Bounds on the magnetization of the extended Hubbard model on the chain at n = 1

Spin-½ electrons move on an infinite one-dimensional lattice. The bonds are j–(j+1). Each site has two bonds.

  H = Σ_bonds [−t T_ij + V q_i q_j] + Σ_sites (U/2) q_i²,

with T_ij = Σ_σ (c†_iσ c_jσ + h.c.) and q_i = n_i − 1. Here t = 1, V = 3 and U = 8. There is n = 1 electron per site. Let m be twice the total Sᶻ per site, and e(m) the lowest energy per site at that m. How large can m be in a ground state, with and without a field term −b m?

Bounds are rounded outwards (lower ones down, upper ones up), the lines' intercepts down and trial values Φ up. Percentages come from the printed numbers, and the percentage of saturation is rounded up.

Lower bounds come from Anderson's argument. In a symmetry-averaged state equivalent terms have equal means, so one cell of H − 2bSᶻ has the same mean as any cluster operator h with the same total coefficient for each type of term. That mean is at least the lowest level of h over all particle numbers. The coefficients are optimized on the sites 0 1 2 3, and then on 0 1 2 3 4 5 6, there with T_ij and S_i·S_j allowed on further pairs (S_i the spin at i), in 3 s a point. Upper bounds are from matrix-product states of bond dimension up to 56. The gap between the two is given relative to the energy 0.4771 that the lowest trial state gains over uncorrelated sites, filled at random so as to minimize just the on-site terms. These have energy 0.

At m = 1/5, with sites numbered from 1 as listed, the coefficients on four sites, at b = 0.45, round to
  h = −0.6(T_12 + T_34)/2 − 0.4 T_23 + 0.15(q_1² + q_4²)/2 + 3.85(q_2² + q_3²)/2 + 0.93(q_1 q_2 + q_3 q_4)/2 + 2.07 q_2 q_3 − 0.29(Sᶻ_1 + Sᶻ_4)/2 − 0.61(Sᶻ_2 + Sᶻ_3)/2.
With 0, 1, 2, … electrons the lowest levels are about 7.00, 1.97, −0.25, −0.54, −0.612, −0.54, −0.25, 1.97, 7.00. The proved minimum gives e ≥ −0.6125 + 0.45 × 0.2 = −0.5225. A separate certificate, not shown, has less rounded coefficients, and its own minimum over all particle numbers gives −0.5213.

At m = 2/3, the coefficients on four sites, at b = 0.716, round to
  h = −0.43(T_12 + T_34)/2 − 0.57 T_23 + 0.028(q_1² + q_4²)/2 + 3.972(q_2² + q_3²)/2 + 1.832(q_1 q_2 + q_3 q_4)/2 + 1.168 q_2 q_3 − 0.308(Sᶻ_1 + Sᶻ_4)/2 − 1.124(Sᶻ_2 + Sᶻ_3)/2.
The levels are about 7.00, 2.07, −0.58, −0.681, −0.716, −0.681, −0.58, 2.07, 7.00. The proved minimum gives e ≥ −0.7162 + 0.716 × 2/3 ≥ −0.2389.

The table's other lower bounds, including all those on 7 sites, come from separate certificates that are not shown. Unless stated otherwise, what follows uses the better lower bound in each row. Full polarization is m = 1. Each certificate holds at every m, as a line of slope b below e(m).
m | lower bound, 4 sites | lower bound, 7 sites | upper bound | gap | the better bound's line
0 | −0.5881 | −0.4908 | −0.4771 | 2.9% | −0.4908
1/5 | −0.5213 | −0.4620 | −0.4481 | 2.9% | −0.5274 + 0.327m
1/3 | −0.4541 | −0.4104 | −0.4008 | 2.0% | −0.5554 + 0.435m
1/2 | −0.3582 | −0.3254 | −0.3190 | 1.3% | −0.6179 + 0.585m
3/5 | −0.2866 | −0.2653 | −0.2614 | 0.82% | −0.6337 + 0.614m
2/3 | −0.2389 | −0.2240 | −0.2204 | 0.75% | −0.6427 + 0.628m
The fully polarized state is a single product state, with e(1) = 0 exactly.

Without a field, no line may lie above a trial energy at the ground state's m. Here the state with m = 0 reaches −0.4771, so m ≤ (−0.4771 + 0.5274)/0.327 ≤ 0.16. That is 16% of saturation at most. By convexity and spin reversal e(0) is the minimum, so full polarization costs at least 0.0000 + 0.4771 = 0.4771 and at most 0.0000 + 0.4908 = 0.4908 per site. To beat the state with m = 2/3, saturation needs b ≥ (0.0000 + 0.2204)/(1/3) ≥ 0.661.

In a field, m minimizes e − bm. A line a + sm and a trial value Φ of e − bm then require a + (s − b)m ≤ Φ.
  At b = 0.1 the state with m = 0 reaches −0.4771, so m ≤ (−0.4771 + 0.5274)/(0.327 − 0.1) ≤ 0.23.
  At b = 0.3 the state with m = 1/5 reaches −0.5081, so m ≥ (−0.5081 + 0.4908)/(0 − 0.3) ≥ 0.05 and m ≤ (−0.5081 + 0.5554)/(0.435 − 0.3) ≤ 0.36.
  At b = 0.4 the state with m = 1/3 reaches −0.5341, so m ≥ (−0.5341 + 0.4908)/(0 − 0.4) ≥ 0.10 and m ≤ (−0.5341 + 0.6179)/(0.585 − 0.4) ≤ 0.46.
  At b = 0.5 the state with m = 1/2 reaches −0.5690, so m ≥ (−0.5690 + 0.5274)/(0.327 − 0.5) ≥ 0.24 and m ≤ (−0.5690 + 0.6337)/(0.614 − 0.5) ≤ 0.57.

Convexity also brackets the field that holds a given m between chords:
  m = 1/5: b ≥ (−0.4620 + 0.4771)/0.2 ≥ 0.07 and b ≤ (−0.4008 + 0.4620)/(2/15) ≤ 0.46
  m = 1/3: b ≥ (−0.4104 + 0.4481)/(2/15) ≥ 0.28 and b ≤ (−0.3190 + 0.4104)/(1/6) ≤ 0.55
  m = 1/2: b ≥ (−0.3254 + 0.4008)/(1/6) ≥ 0.45 and b ≤ (−0.2204 + 0.3254)/(1/6) ≤ 0.63
  m = 3/5: b ≥ (−0.2653 + 0.3190)/0.1 ≥ 0.53 and b ≤ (0.0000 + 0.2653)/0.4 ≤ 0.67
  m = 2/3: b ≥ (−0.2240 + 0.3190)/(1/6) ≥ 0.57 and b ≤ (0.0000 + 0.2240)/(1/3) ≤ 0.68